Raising a lower bound a few operators at a time: one N–N π bond and two lone pairs of the molecule CN=NN with its C–N2–N3 angle at 120°

The molecule CH₅N₃ (SMILES CN=NN, with its heavy atoms numbered from the left), with its C–N2–N3 angle set to 120°. Bond lengths in Å: N2–N3 1.22. We keep 6 electrons in 4 atom-centred combinations of RHF/6-31G orbitals, and freeze the other 26. They are 1 = sp(N3), 2 = p(N2), 3 = p(N3), 4 = p(N4).

Let a_p and b_p remove an up and a down electron from orbital p, and E_pq = a_p†a_q + b_p†b_q. Then H = Σ h_pq E_pq + ½ Σ (pq|rs) (E_pq E_rs − δ_qr E_ps) is defined by these rounded integrals, with h_pq = h_qp and (pq|rs) = (qp|rs) = (rs|pq). Any others are set to zero. That can drop small repulsion integrals, apart from their mean field, which we add to h. With that and the rounding, this H is only a model of the active space. Energies are in millihartree.
h11 = −2918, h22 = −2005, h33 = −2800, h44 = −2241, h23 = −134, h24 = −7, h34 = −109
(11|11) = 795, (11|22) = 329, (11|33) = 658, (11|44) = 314, (22|22) = 724, (22|33) = 371, (22|44) = 221, (33|33) = 744, (33|44) = 341, (44|44) = 672
(12|12) = 2, (13|13) = 81, (23|23) = 5, (34|34) = 3
(11|23) = −16, (11|24) = 3, (11|34) = −10, (22|23) = −14, (22|24) = 8, (22|34) = −5, (33|23) = −15, (33|24) = 4, (33|34) = −9, (44|23) = −5, (44|24) = 9, (44|34) = −4
(12|13) = −5, (13|14) = −4

E₀ is the lowest energy of this finite-basis H for N↑ = 3 up and N↓ = 3 down electrons. Write u_p = a_p†a_p and d_p = b_p†b_p for the occupations. ⟨H⟩ is linear in the moments, the expectation values of normal-ordered products, which make up the reduced density matrices (RDMs). As H is real, we can take the state to be real, so that a product and its adjoint have the same moment. We also average every state over exchanging up and down, so that ⟨d1⟩ = ⟨u1⟩ and so on. Minimizing ⟨H⟩ over all values of the moments that meet a chosen set of necessary conditions is a semidefinite program, and gives a lower bound (the variational 2-RDM method, or bootstrap).

The N-representability conditions that we impose are:
- Sum rules: ⟨(N↑ − 3)X⟩ = ⟨(N↓ − 3)X⟩ = 0, where X is 1, a_p†a_q or b_p†b_q.
- Products of occupations have the moments of some probability distribution over determinants. Any other moment has the box bounds ±0.5.
- The square O†O has ⟨O†O⟩ ≥ 0 for every real combination O of the operators in a chosen basis, so that their moment matrix ⟨A†B⟩ is positive semidefinite. It has a block for each way of changing N↑ and N↓, up to exchanging them: a†a (with b†b and 1), a†b, aa, ba, a†a†, a†b†, a and a†. Complete blocks give the P (pair), Q (hole pair) and G (particle–hole) conditions. With only two holes, Q alone would already be exact.

This H is small enough to diagonalize, so we do that first. To make a trial state, we take the main kets of the exact lowest state, and optimize and round their amplitudes. This trial state, which we don't normalize, gives an upper bound. In its kets, pq creates the singlet pair a_p†b_q† + a_q†b_p†, and pp creates a_p†b_p†.
ψ = 50|11 23 44⟩ + 37|11 22 44⟩ + 28|11 33 44⟩ − 19|11 24 33⟩ + 16|11 22 34⟩ + 4|11 22 33⟩ − 3|22 33 44⟩
Its energy is U ≈ −9312.853, and its correlation energy, counted from the determinant of its most occupied natural orbitals, is 38. The orbitals hold 2.00, 1.13, 1.02 and 1.85 electrons. By the gap we mean U minus the lower bound, and by a gain or loss a rise or fall of the lower bound. We also solve with complete blocks beforehand, and use that bound and E₀ to judge our progress and decide when to stop.

We start with the operators that come nearest to annihilating ψ, those whose ⟨A†A⟩ in ψ is under 0.7 times its average over all states with this number and spin:
Block a†a: a1†a2, a1†a3, a1†a4, u3, a4†a1, a4†a2, a4†a3, b1†b2, b1†b3, b1†b4, d3, b4†b1, b4†b2, b4†b3
Block a†b: a1†b1, a1†b2, a1†b3, a1†b4, a4†b1, a4†b2, a4†b3, a4†b4
Block aa: a3a2
Block ba: b2a2, b3a2, b2a3, b3a3
Block a†b†: all but a2†b2†, a2†b3†, a3†b2† and a3†b3†
Block a: a3
Block a†: a1†, a4†
The bound is then −9722.

At each step we look for single operators or small groups that would rule out the current minimizer, and shortlist them, mainly by cheap estimates that use ψ. We try each candidate by solving again, and keep the one that raises the bound most per operator. Those that we show or work through are picked afterwards: the winner, and a sample that favours large gains and violations. Choices are made before rounding, and ties or very near ties are broken arbitrarily. Gains, losses and computed bounds follow from the rounded gaps, so a very small gain or loss shows as zero. Moments, matrix entries, weights and other diagnostics are each rounded from unrounded values, so they can disagree in the last digits, or show as zero when small. Numbers are computed in floating point unless they are called proved. Proved bounds are rounded outwards, and the windows between them come from the printed numbers, as do percentages. By the minimizer we mean the optimal moments, taken near their analytic centre if they aren't unique.

The dual solution is a certificate: it writes ⟨H⟩ as the bound plus nonnegative terms, such as weighted squares. A term's slack is its value in ψ, so the slacks add up to the gap and show where the bound, or ψ, falls short. In a tight certificate, an operator's square can therefore have a large weight only if the operator nearly annihilates ψ. A certificate's split into squares isn't unique, so squares that we quote in different places can come from different splits. In tables, O combines the new operators, and perhaps some already in the basis, so that its square has a negative average at the minimizer.

Step 1. The gap is 409. We try 45 candidates, and show 7.
Terms with most slack, taking at most one from each block: 162(0.5 + ⟨a1†b1†b3a3⟩) has 79; 171(0.5 − ⟨u1a3†a4⟩) has 53.
The off-diagonal moments that lower the minimizer's energy most, relative to ψ, are ⟨a3†a4⟩ = 0.5 (0.19 in ψ; coefficient −436 in ⟨H⟩, counting every term with this moment), ⟨a1†b1†b3a3⟩ = −0.5 (−0.01 in ψ; coefficient 162 in ⟨H⟩), ⟨a2†a3⟩ = 0.5 (0.42 in ψ; coefficient −536 in ⟨H⟩) and ⟨d1a3†a4⟩ = 0.50 (0.19 in ψ; coefficient −40 in ⟨H⟩).
add | O | ⟨O†O⟩ | in ψ | gain
u2 | u2 − a4†a3 − b4†b3 | −1.4 | 0.24 | 149
d4 | a4†a3 + b4†b3 − 0.8 d4 | −0.93 | 0.20 | 168
a2†b1 | a1†b2 − 0.7 a2†b1 | −0.49 | 0.20 | 18
a3†b1 | a3†b1 + 0.9 a1†b2 + 0.9 a4†b1 | −1.4 | 0.19 | 258
a3†b4 | a4†b3 − 0.7 a3†b4 | −0.49 | 0.29 | 175
a4a2 | a3a2 − 0.7 a4a2 | −0.32 | 0.050 | 60
a3†b3† | a1†b1† + a3†b3† | −1.0 | 0.14 | 241
We keep a3†b1, which moves an electron from sp(N3) to p(N3) and flips its spin. The operator a3†b1 + 2.6 a4†b1 puts an electron into the combination of orbitals φ3 + 2.6φ4 (where φ_p is orbital p), which already holds 1.00 up electrons. So its square averages to only 0.0063 in ψ, against 0.49 for a3†b1 alone. The new certificate has a3†b1 in the square of a4†b1 + 0.65 a1†b4 + 0.55 a3†b1 − 0.29 a1†b3 + …, with weight 510, and its cross terms with a3†b1 supply all of the coefficient 162 of ⟨a1†b1†b3a3⟩ in ⟨H⟩.

Step 2. The gap is 150.8. We try 39 candidates, and show 8.
Terms with most slack: 434⟨u1u3u4d1d3d4⟩ has 40; 231⟨u1u2u4d1d2d4⟩ has 38; 223(0.5 − ⟨u1a2†a3⟩) has 17.
(a) The minimizer has ⟨a1†b1†b2a2⟩ = −0.5 (−0.01 in ψ; coefficient 4 in ⟨H⟩), ⟨u1⟩ = 1, ⟨u2⟩ = 0.55 and ⟨u1d2⟩ = 0.55. For O = a1†b2 − 0.6 a2†b1,
⟨O†O⟩ = [⟨u2⟩ − ⟨u1d2⟩] + 0.36[⟨u1⟩ − ⟨u1d2⟩] + 1.2⟨a1†b1†b2a2⟩ = 0.00 + 0.16 − 0.60 = −0.44, against 0.15 in ψ.
Adding a2†b1 gains 35.2.
(b) The minimizer has ⟨a3†b3†b4a4⟩ = −0.5 (0.02 in ψ; coefficient 6 in ⟨H⟩). For A = a3†b3† and B = a4†b4†,
⟨A†A⟩ = 1 − 2⟨u3⟩ + ⟨u3d3⟩ = 0
⟨A†B⟩ = ⟨a3†b3†b4a4⟩ = −0.5, ⟨B†B⟩ = 1 − 2⟨u4⟩ + ⟨u4d4⟩ = 0
So O = A + B has ⟨O†O⟩ = −1.0, against 0.20 in ψ.
Adding a3†b3† gains 5.2.
(c) The minimizer has ⟨a3†b3†b4a4⟩ = −0.5 (0.02 in ψ; coefficient 6 in ⟨H⟩), ⟨u3d3⟩ = 0.15 and ⟨u4d4⟩ = 0.75. For O = b3a3 + 0.6 b4a4,
⟨O†O⟩ = ⟨u3d3⟩ + 0.36⟨u4d4⟩ + 1.2⟨a3†b3†b4a4⟩ = 0.150 + 0.270 − 0.600 = −0.180, against 0.51 in ψ.
Adding b4a4 gains 1.2. The new minimizer satisfies this square mainly by moving ⟨a3†b3†b4a4⟩ from −0.5 to −0.30.
Gains from other candidates: b3†b2 → 10.3; d4 → 6.9; a2†b2† → 2.6; a2 and a4 → 9.9; a2† and a3† → 33.2.
We keep a2†b1, which moves an electron from sp(N3) to p(N2) and flips its spin. The operator a2†b1 + 0.9 a3†b1 puts an electron into the bonding combination of p(N2) and p(N3), φ2 + 0.9φ3, which already holds 0.96 up electrons. So its square averages to only 0.070 in ψ, against 0.43 for a2†b1 alone. The new certificate has a2†b1 in the square of a2†b1 + a3†b1 − 0.11 a1†b4 − 0.006 a1†b2 + …, with weight 325, and its cross terms with a2†b1 supply all of the coefficient 4 of ⟨a1†b1†b2a2⟩ in ⟨H⟩.

Step 3. The gap is 115.6. We try 34 candidates, and show 11.
(a) The minimizer has ⟨u2d2⟩ = 0.08 (0.23 in ψ), ⟨d2a2†a4⟩ = −0.23 (−0.10 in ψ; coefficient 32 in ⟨H⟩), ⟨u2d3⟩ = 0.5, ⟨u2d4⟩ = 0.5, ⟨d2a2†a3⟩ = 0.20 and ⟨d2a3†a4⟩ = 0.05. For O = b2a2 − 0.4 b3a2 + 0.4 b4a2,
⟨O†O⟩ = ⟨u2d2⟩ + 0.16⟨u2d3⟩ + 0.16⟨u2d4⟩ − 0.8⟨d2a2†a3⟩ + 0.8⟨d2a2†a4⟩ − 0.32⟨d2a3†a4⟩ = 0.080 + 0.080 + 0.080 − 0.160 − 0.184 − 0.016 = −0.120, against 0.059 in ψ.
Adding b4a2 gains 15.4.
(b) The minimizer has ⟨a3†b3†b4a4⟩ = −0.5 (0.02 in ψ; coefficient 6 in ⟨H⟩). For A = a3†b3† and B = a4†b4†,
⟨A†A⟩ = 1 − 2⟨u3⟩ + ⟨u3d3⟩ = 0
⟨A†B⟩ = ⟨a3†b3†b4a4⟩ = −0.5, ⟨B†B⟩ = 1 − 2⟨u4⟩ + ⟨u4d4⟩ = 0
So O = A + B has ⟨O†O⟩ = −1.0, against 0.20 in ψ.
Adding a3†b3† gains 11.0.
(c) The minimizer has ⟨a3†b3†b4a4⟩ = −0.5 (0.02 in ψ; coefficient 6 in ⟨H⟩), ⟨u3⟩ = 0.55, ⟨u4⟩ = 0.91 and ⟨u3d4⟩ = 0.5. For O = a4†b3 − 0.7 a3†b4,
⟨O†O⟩ = [⟨u3⟩ − ⟨u3d4⟩] + 0.49[⟨u4⟩ − ⟨u3d4⟩] + 1.4⟨a3†b3†b4a4⟩ = 0.05 + 0.20 − 0.70 = −0.45, against 0.29 in ψ.
Adding a3†b4 gains 7.0.
Gains from other candidates: u2 → 4.0; a3†a4 → 4.7; d1 → 8.9; d4 → 12.3; a2†b2 → 3.6; b4a2, b4a3 and b4a4 → 32.5; b2a4 → 15.4; a3†b2† → 4.2.
We keep b4a2, which takes a pair from p(N2) and p(N4).

Step 4. The gap is 100.2. We try 37 candidates, and show 9.
Slack in each block or other part of the certificate, leaving out any that rounds to zero: box bounds 6, determinants 37, a†a 7, a†b 25, ba 23, a†b† 2.
(a) The minimizer has ⟨a3†b4†b3a4⟩ = −0.043 (0.03 in ψ; coefficient 6 in ⟨H⟩), ⟨u3⟩ = 0.576, ⟨u4⟩ = 0.88, ⟨u3u4⟩ = 0.455, ⟨a3†a4⟩ = 0.226 and ⟨d4a3†a4⟩ = 0.226. For O = a4†a3 + b4†b3 − 0.5 d4,
⟨O†O⟩ = 2[⟨u3⟩ − ⟨u3u4⟩] + 0.25⟨u4⟩ + 2⟨a3†b4†b3a4⟩ − ⟨d4a3†a4⟩ − ⟨a3†a4⟩ = 0.242 + 0.220 − 0.086 − 0.226 − 0.226 = −0.076, against 0.068 in ψ.
Adding d4 gains 5.0.
(b) The minimizer has ⟨a3†b3†b4a4⟩ = −0.5 (0.02 in ψ; coefficient 6 in ⟨H⟩), ⟨u2d4⟩ = 0.50, ⟨u3d3⟩ = 0.15, ⟨u3d4⟩ = 0.50, ⟨u4d4⟩ = 0.76, ⟨d4a2†a3⟩ = 0.46, ⟨d4a2†a4⟩ = −0.24, ⟨d3a3†a4⟩ = 0.12 and ⟨a2†b4†b3a3⟩ = 0.06. For O = b3a3 + 0.8 b4a4 − 0.7 b4a3 + 0.6 b4a2,
⟨O†O⟩ = ⟨u3d3⟩ + 0.64⟨u4d4⟩ + 0.49⟨u3d4⟩ + 0.36⟨u2d4⟩ + 1.6⟨a3†b3†b4a4⟩ − 1.4⟨d3a3†a4⟩ + 1.2⟨a2†b4†b3a3⟩ − 1.12⟨d4a3†a4⟩ + 0.96⟨d4a2†a4⟩ − 0.84⟨d4a2†a3⟩ = 1.06 (diagonal) − 1.77 (cross terms) = −0.71, against 0.42 in ψ.
Adding b4a3 and b4a4 gains 17.1, and separately they gain 3.9 and 1.3.
Gains from other candidates: u2 → 2.1; a2†a3 → 0.0; u4 → 5.0; a3†b4 → 4.1; a2†b2† → 6.4; a3†b2† → 1.0; a3†b3† → 4.7.
We keep b4a3 and b4a4. The new certificate has b4a4 in the square of b4a3 − 0.99 b4a2 − 0.46 b4a4 − 0.09 b3a3 + …, with weight 74, and its cross terms with b4a4 supply all of the coefficient 6 of ⟨a3†b3†b4a4⟩ in ⟨H⟩.

Step 5. The gap is 83.1. We try 35 candidates, and show 9.
Terms with most slack: 305⟨u1u3u4d1d3d4⟩ has 28; the square of a3†b1 + 0.68 a2†b1 + 0.59 a4†b1 − 0.2 a1†b3 + … with weight 286 has 15.
(a) The minimizer has ⟨a3†b3†b4a4⟩ = −0.27 (0.02 in ψ; coefficient 6 in ⟨H⟩). For A = a3†b3† and B = a4†b4†,
⟨A†A⟩ = 1 − 2⟨u3⟩ + ⟨u3d3⟩ = 0
⟨A†B⟩ = ⟨a3†b3†b4a4⟩ = −0.27, ⟨B†B⟩ = 1 − 2⟨u4⟩ + ⟨u4d4⟩ = 0.00
So O = A + B has ⟨O†O⟩ = −0.54, against 0.20 in ψ.
Adding a3†b3† gains 27.4.
(b) The minimizer has ⟨a2†b3†b4a4⟩ = −0.5 (−0.02 in ψ; coefficient 0 in ⟨H⟩) and ⟨a2†b2†b4a4⟩ = −0.18 (0.01 in ψ; coefficient 0 in ⟨H⟩). For A = a4†b4†, B = a2†b3† and C = a2†b2†,
⟨A†A⟩ = 1 − 2⟨u4⟩ + ⟨u4d4⟩ = 0.00
⟨A†B⟩ = ⟨a2†b3†b4a4⟩ = −0.5, ⟨B†B⟩ = 1 − ⟨u2⟩ − ⟨u3⟩ + ⟨u2d3⟩ = 0.39
⟨A†C⟩ = ⟨a2†b2†b4a4⟩ = −0.18, ⟨B†C⟩ = −⟨a2†a3⟩ + ⟨d2a2†a3⟩ = −0.25, ⟨C†C⟩ = 1 − 2⟨u2⟩ + ⟨u2d2⟩ = 0
So O = A + 0.8B + 0.7C has ⟨O†O⟩ = −1.1, against 0.03 in ψ.
Adding a2†b2† and a2†b3† gains 65.4, and separately they gain 30.3 and 2.7.
(c) The minimizer has ⟨d2a3†a4⟩ = 0.20 (0.08 in ψ; coefficient −20 in ⟨H⟩), ⟨u2d3⟩ = 0.51 (0.37 in ψ), ⟨u2⟩ = 0.54 and ⟨u2d4⟩ = 0.51. For O = a3†b2 + a4†b2,
⟨O†O⟩ = [⟨u2⟩ − ⟨u2d3⟩] + [⟨u2⟩ − ⟨u2d4⟩] − 2⟨d2a3†a4⟩ = 0.03 + 0.03 − 0.40 = −0.34, against 0.070 in ψ.
Adding a3†b2 gains 12.8.
Gains from other candidates: the constant → 13.6; d1 → 8.6; b3†b4 → 1.2; a2†b3 → 11.0; a3†b4 → 1.5; a2†b2† → 30.3.
We keep a2†b2† and a2†b3†. The operator a2†b3† + 2.6 a2†b4† puts an electron into the combination of orbitals φ3 + 2.6φ4, which already holds 1.00 down electrons. So its square averages to less than 0.0001 in ψ, against 0.30 for a2†b3† alone. The new certificate has a2†b3† in the square of a2†b2† + 0.57 a2†b3† + 0.47 a2†b4† + 0.45 a1†b1† + …, with weight 392, and its cross terms with a2†b3† supply −443 of the coefficient −536 of ⟨a2†a3⟩ in ⟨H⟩.

Step 6. The gap is 17.67. We try 22 candidates, and show 8.
Terms with most slack: the square of a3†b1 + 0.89 a4†b1 + 0.83 a1†b2 + 0.65 a2†b1 + … with weight 194 has 6.3; the square of b2a2 − 0.62 b3a2 + 0.45 b4a2 + 0.09 b4a4 + … with weight 353 has 4.7; the square of a2†b2† + 0.85 a2†b4† + 0.71 a2†b3† + 0.67 a1†b1† + … with weight 203 has 3.2.
(a) The minimizer has ⟨u3⟩ = 0.56 (0.51 in ψ) and ⟨u3d3⟩ = 0.11 (0.18 in ψ). For A = a3†b3† and B = a2†b3†,
⟨A†A⟩ = 1 − 2⟨u3⟩ + ⟨u3d3⟩ = 0
⟨A†B⟩ = −⟨a2†a3⟩ + ⟨d3a2†a3⟩ = −0.22, ⟨B†B⟩ = 1 − ⟨u2⟩ − ⟨u3⟩ + ⟨u2d3⟩ = 0.34
So O = A + 0.5B has ⟨O†O⟩ = −0.14, against 0.017 in ψ.
Adding a3†b3† gains 17.46.
(b) The minimizer has ⟨u2d3⟩ = 0.47 (0.37 in ψ), ⟨u2⟩ = 0.570, ⟨u2d2⟩ = 0.21 and ⟨d2a2†a3⟩ = 0.256. For O = a3†b2 + 0.6 a2†b2,
⟨O†O⟩ = [⟨u2⟩ − ⟨u2d3⟩] + 0.36[⟨u2⟩ − ⟨u2d2⟩] − 1.2⟨d2a2†a3⟩ = 0.100 + 0.130 − 0.307 = −0.077, against 0.0083 in ψ.
Adding a2†b2 and a3†b2 gains 16.71, and separately they gain 0.00 and 1.21.
(c) The minimizer has ⟨u3d3⟩ = 0.113 (0.18 in ψ), ⟨u2d2⟩ = 0.206, ⟨u2d4⟩ = 0.47, ⟨d2a2†a4⟩ = −0.103, ⟨a2†b2†b3a3⟩ = 0.089, ⟨a2†b4†b3a3⟩ = 0.093 and ⟨a2†b4†b2a4⟩ = 0.02. For O = b3a3 − 0.7 b2a2 − 0.3 b4a2 − 0.3 b2a4,
⟨O†O⟩ = ⟨u3d3⟩ + 0.49⟨u2d2⟩ + 0.18⟨u2d4⟩ − 1.4⟨a2†b2†b3a3⟩ − 1.2⟨a2†b4†b3a3⟩ + 0.84⟨d2a2†a4⟩ + 0.18⟨a2†b4†b2a4⟩ = 0.299 (diagonal) − 0.319 (cross terms) = −0.020, against 0.037 in ψ.
Adding b2a4 gains 1.64.
Gains from other candidates: the constant → 4.25; u1 → 3.64; u2 and a3†a2 → 5.30; u4 → 2.01; a3†b2 → 1.21.
We keep a3†b3†, which puts a pair into p(N3). The operator a3†b3† + 1.1 a2†b3† puts an electron into the bonding combination of p(N3) and p(N2), φ3 + 1.1φ2, which already holds 0.96 up electrons. So its square averages to only 0.039 in ψ, against 0.16 for a3†b3† alone. The new certificate has a3†b3† in the square of a3†b3† + 0.58 a2†b3† + 0.23 a3†b4† + 0.005 a4†b4† + …, with weight 596, and its cross terms with a3†b3† supply 5.4 of the coefficient 6 of ⟨a3†b3†b4a4⟩ in ⟨H⟩.

With 8 operators added, the bound is −9313.058 and the gap is 0.205. We stop here, because little is left to gain in this way.

Gains from completing one block: a†a → 0.134; a†b → 0.115; aa → 0.000; ba → 0.100; a†a† → 0.019; a†b† → 0.115.
Completing every block, which gives all of P, Q and G, would leave a gap of 0.071. Adding the T1 and T2 conditions as well, ⟨O†O + OO†⟩ ≥ 0 for every cubic O, would leave 0.071.

The sum-of-squares certificate for the conditions that we chose, rounded to rational numbers and verified in exact arithmetic, proves E₀ ≥ −9313.059. These are some of its main squares:
weight | operator | slack
683 | a2†b2† + 0.53 a2†b3† − 0.13 a4†b2† + 0.09 a2†b4† + … | 0.016
587 | a3†b3† + 0.6 a2†b3† + 0.23 a3†b4† + 0.19 a4†b3† + … | 0.006
524 | a2†b4† + 0.35 a2†b3† + 0.21 a3†b4† − 0.06 a4†b3† + … | 0.003
472 | a4†b3† + 0.34 a4†b2† − 0.18 a2†b3† − 0.04 a3†b4† | 0.001
62 | a4†b1 + 0.92 a1†b4 + 0.35 a3†b1 − 0.07 a2†b1 | 0.001
20 | b2a2 − 0.64 b3a2 + 0.47 b3a3 − 0.39 b2a3 + … | 0.097
To see why a2†b2† and a2†b3† go together, note that a2†b2†|11 33 44⟩ = −a2†b3†|11 23 44⟩. These kets have amplitudes 28 and 50 in ψ, so they cancel in a2†b2† + 0.56 a2†b3†. Its square averages to 0 in ψ, against 0.093 for a2†b2† alone.

With the trial state, we have proved −9313.059 ≤ E₀ ≤ −9312.852, a window of 0.207, or 0.54% of ψ's correlation energy. Our earlier diagonalization gave E₀ ≈ −9312.924, so the lower bound is off by 0.135 and the upper by 0.072.